Barta's bound for the XY model on a polyhedron of 5 quadrilaterals and 6 pentagons

For 16 spins 1/2, H = Σ (−SᵢˣSⱼˣ − SᵢʸSⱼʸ) over 25 bonds: the path 1–2–…–16, 1–7, 1–13, 2–6, 3–14, 4–16, 5–8, 7–10, 7–12, 9–16, 11–15. Bound the lowest energy E with total Sᶻ = 0, and the step from E to the lowest energy with Sᶻ = 1.

Bounds are rounded outwards (lower ones down, upper ones up) unless marked “about”. Errors and the step's range come from the printed bounds.

Every exchange element is −1/2, though the graph has odd loops, so E ≥ min Hψ/ψ for any ψ > 0 on the 12,870 configurations with 8 spins down. If a counts antiparallel bonds, ψ = 1 has Hψ/ψ = −0.5a. As a is at most 22 and averages 25×2×8×8/(16×15) = 40/3, −11 ≤ E ≤ −6.666.

Take ψ = tᵃ with t = 1.14. Exchanging an antiparallel bond's spins adds −½t^(the change in a) to the diagonal energy. The worst configuration at each a:
a | configurations | down spins of the worst | Hψ/ψ
22 | 10 | {2,4,5,7,9,11,13,14} | −½(2 + 8t⁻² + 7t⁻⁴ + 5t⁻⁶) ≥ −7.290
20 | 90 | {1,4,6,8,9,11,12,14} | −½(4 + 10t⁻² + 6t⁻⁴) ≥ −7.624
18 | 720 | {1,2,4,5,9,11,12,14} | −½(2t² + 6 + 8t⁻² + 2t⁻⁴) ≥ −7.970
16 | 2100 | {1,2,4,5,9,10,11,14} | −½(t⁴ + 2t² + 8 + 4t⁻² + t⁻⁴) ≥ −7.980
14 | 4110 | {1,2,4,5,9,10,11,13} | −½(2t⁴ + 2t² + 10) ≥ −7.989
12 | 3910 | {1,3,4,5,7,10,11,12} | −½(3t⁴ + 4t² + 5) ≥ −7.633
10 | 1580 | {2,3,4,6,7,10,11,12} | −½(5t⁴ + 4t² + 1) ≥ −7.322
8 | 330 | {1,2,3,6…10} | −½(t⁶ + 3t⁴ + 4t²) ≥ −6.231
6 | 20 | {1,2,5…10} | −½(t⁶ + 5t⁴) ≥ −5.320
So E ≥ −7.989. Raising t worsens the row a = 14, and lowering it a = 18. Numerically, those values of a hold 30% and 20% of the true state's weight.

For comparison, a star of d bonds with Sᶻ = m has its lowest level at −Δ/4 − ½√((d+1)²/4 + (Δ² − 1)m²) if |m| ≤ (d − 1)/2, where Δ = 0 is the zz coupling. Its polarized states, at Δd/4, lie higher. H is half the sum of the stars of 3 and 5 bonds around every site, with the minima −4/4 and −6/4, so E ≥ ½(−15×1 − 1.5) = −8.25.

The eigenvector certifies −7.22615 ≤ E ≤ −7.22614. Barta's and Rayleigh's bounds, each optimized, with parameters counted after symmetry and errors relative to that upper end:
  tᵃ (1 parameter): −7.977 (10%) and −7.143 (1.2%)
  a factor per bond (4 parameters): −7.817 (8.2%) and −7.163 (0.87%)
  + pairs at distance 2 (11 parameters, 0.1 s): −7.547 (4.4%) and −7.2176 (0.12%)
  + all pairs (14 parameters, 0.1 s): −7.412 (2.6%) and −7.2220 (0.057%)
Rayleigh's best t is about 1.175, and at its unrounded value Barta's bound is about −8.3.

With 7 spins down, such functions give [−7.295, −7.0984]. So by them alone the step lies between −7.295 + 7.222 = −0.073 and −7.0984 + 7.412 = 0.3136, which doesn't even show its sign. That sector's eigenvector certifies [−7.10249, −7.10248], and the two eigenvectors narrow the difference to [0.12365, 0.12367].